Energy bounds for the spin-½ transverse-field Ising chain with bonds from the substitution A → AB, B → BABA

An infinite chain has spins Sₙ of length ½ (ħ = 1). A bond of type A adds −0.5 SˣₙSˣₙ₊₁ to H, and one of type B adds −SˣₙSˣₙ₊₁. Each site adds −0.25 Sᶻₙ. The letters are those of the infinite word that A → AB, B → BABA generates. Bound the ground-state energy per site, e.

Bounds are rounded outwards (lower ones down, upper ones up). Gaps come from the printed bounds.

The word begins ABBABABABAABBABAABBABAAB. The letter counts transform by [[1, 2], [1, 2]], with leading eigenvalue 3, so A and B have frequencies 1/2 and 1/2. Counting longer words in the substituted ones gives theirs likewise. Share each term equally among the windows of three spins that hold it. H is the sum of the windows' operators, so e is at least the mean of their lowest levels.

bonds | frequency | operator | lowest level
AA | 1/8 | −0.25 Sˣ₁Sˣ₂ − 0.25 Sˣ₂Sˣ₃ − (1/12) Sᶻ₁ − (1/12) Sᶻ₂ − (1/12) Sᶻ₃ | −0.1698
AB | 3/8 | −0.25 Sˣ₁Sˣ₂ − 0.5 Sˣ₂Sˣ₃ − (1/12) Sᶻ₁ − (1/12) Sᶻ₂ − (1/12) Sᶻ₃ | −0.2192
BA | 3/8 | −0.5 Sˣ₁Sˣ₂ − 0.25 Sˣ₂Sˣ₃ − (1/12) Sᶻ₁ − (1/12) Sᶻ₂ − (1/12) Sᶻ₃ | −0.2192
BB | 1/8 | −0.5 Sˣ₁Sˣ₂ − 0.5 Sˣ₂Sˣ₃ − (1/12) Sᶻ₁ − (1/12) Sᶻ₂ − (1/12) Sᶻ₃ | −0.2715

So e ≥ −0.2196.

On four spins equal shares give −0.2164. Shares may depend on the word, if they still add up along the chain. These optimized and rounded ones do better:

bonds | frequency | operator | lowest level
AAB | 1/8 | −0.08 Sˣ₁Sˣ₂ − 0.34 Sˣ₂Sˣ₃ − 0.36 Sˣ₃Sˣ₄ − 0.12 Sᶻ₂ − 0.12 Sᶻ₃ − 0.05 Sᶻ₄ | −0.2280
ABA | 1/4 | −0.08 Sˣ₁Sˣ₂ − 0.28 Sˣ₂Sˣ₃ − 0.08 Sˣ₃Sˣ₄ − 0.08 Sᶻ₂ − 0.06 Sᶻ₃ − 0.01 Sᶻ₄ | −0.1255
ABB | 1/8 | −0.08 Sˣ₁Sˣ₂ − 0.36 Sˣ₂Sˣ₃ − 0.28 Sˣ₃Sˣ₄ − 0.08 Sᶻ₂ − 0.08 Sᶻ₃ − 0.05 Sᶻ₄ | −0.1976
BAA | 1/8 | −0.36 Sˣ₁Sˣ₂ − 0.34 Sˣ₂Sˣ₃ − 0.08 Sˣ₃Sˣ₄ − 0.04 Sᶻ₁ − 0.14 Sᶻ₂ − 0.12 Sᶻ₃ − 0.01 Sᶻ₄ | −0.2333
BAB | 1/4 | −0.36 Sˣ₁Sˣ₂ − 0.34 Sˣ₂Sˣ₃ − 0.36 Sˣ₃Sˣ₄ − 0.04 Sᶻ₁ − 0.14 Sᶻ₂ − 0.12 Sᶻ₃ − 0.05 Sᶻ₄ | −0.2988
BBA | 1/8 | −0.28 Sˣ₁Sˣ₂ − 0.36 Sˣ₂Sˣ₃ − 0.08 Sˣ₃Sˣ₄ − 0.04 Sᶻ₁ − 0.08 Sᶻ₂ − 0.06 Sᶻ₃ − 0.01 Sᶻ₄ | −0.1939

So e ≥ −0.2127.

From above, cut the chain into blocks in symmetrized ground states, so that cut bonds average to zero. For example, open blocks have ground energies −0.280 for A, −0.354 for B, −0.675 for AAB, −0.679 for ABA, −0.766 for ABB and −0.757 for BAB. Optimized cuts give e ≤ −0.166 for blocks of up to 2 spins, −0.186 for 4, −0.196 for 6, −0.198 for 8, −0.200 for 10, −0.2023 for 12 and −0.2030 for 14. With up to six, the main blocks are ABBAB (42% of the spins), ABABB (25%) and BABAB (25%). After 6 substitutions A and B become blocks of 486 and 972 spins that tile the chain with the frequencies of A and B. On them, matrix-product states of bond dimension 16 have energies of at most −101.84 and −203.67, so the mean energy over the mean length gives e ≤ −0.20954.

In the optimized lower bounds below, each window may pass to the next any operator on their common spins, which can beat the shares printed above. A gap is the distance to −0.20954, as a fraction of |e| ≈ 0.20954.

spins | words | equal shares | gap | optimized | gap | time
3 | 4 | −0.2196 | 4.8% | −0.2157 | 2.9% | 0.1 s
4 | 6 | −0.2164 | 3.3% | −0.2122 | 1.3% | 0.2 s
5 | 9 | −0.2147 | 2.5% | −0.2109 | 0.65% | 0.5 s
6 | 12 | −0.2137 | 2.0% | −0.21033 | 0.38% | 4 s

Hence −0.21033 ≤ e ≤ −0.20954. The lower bound comes from the optimized windows of six spins in this table, by a separate certificate that is not printed.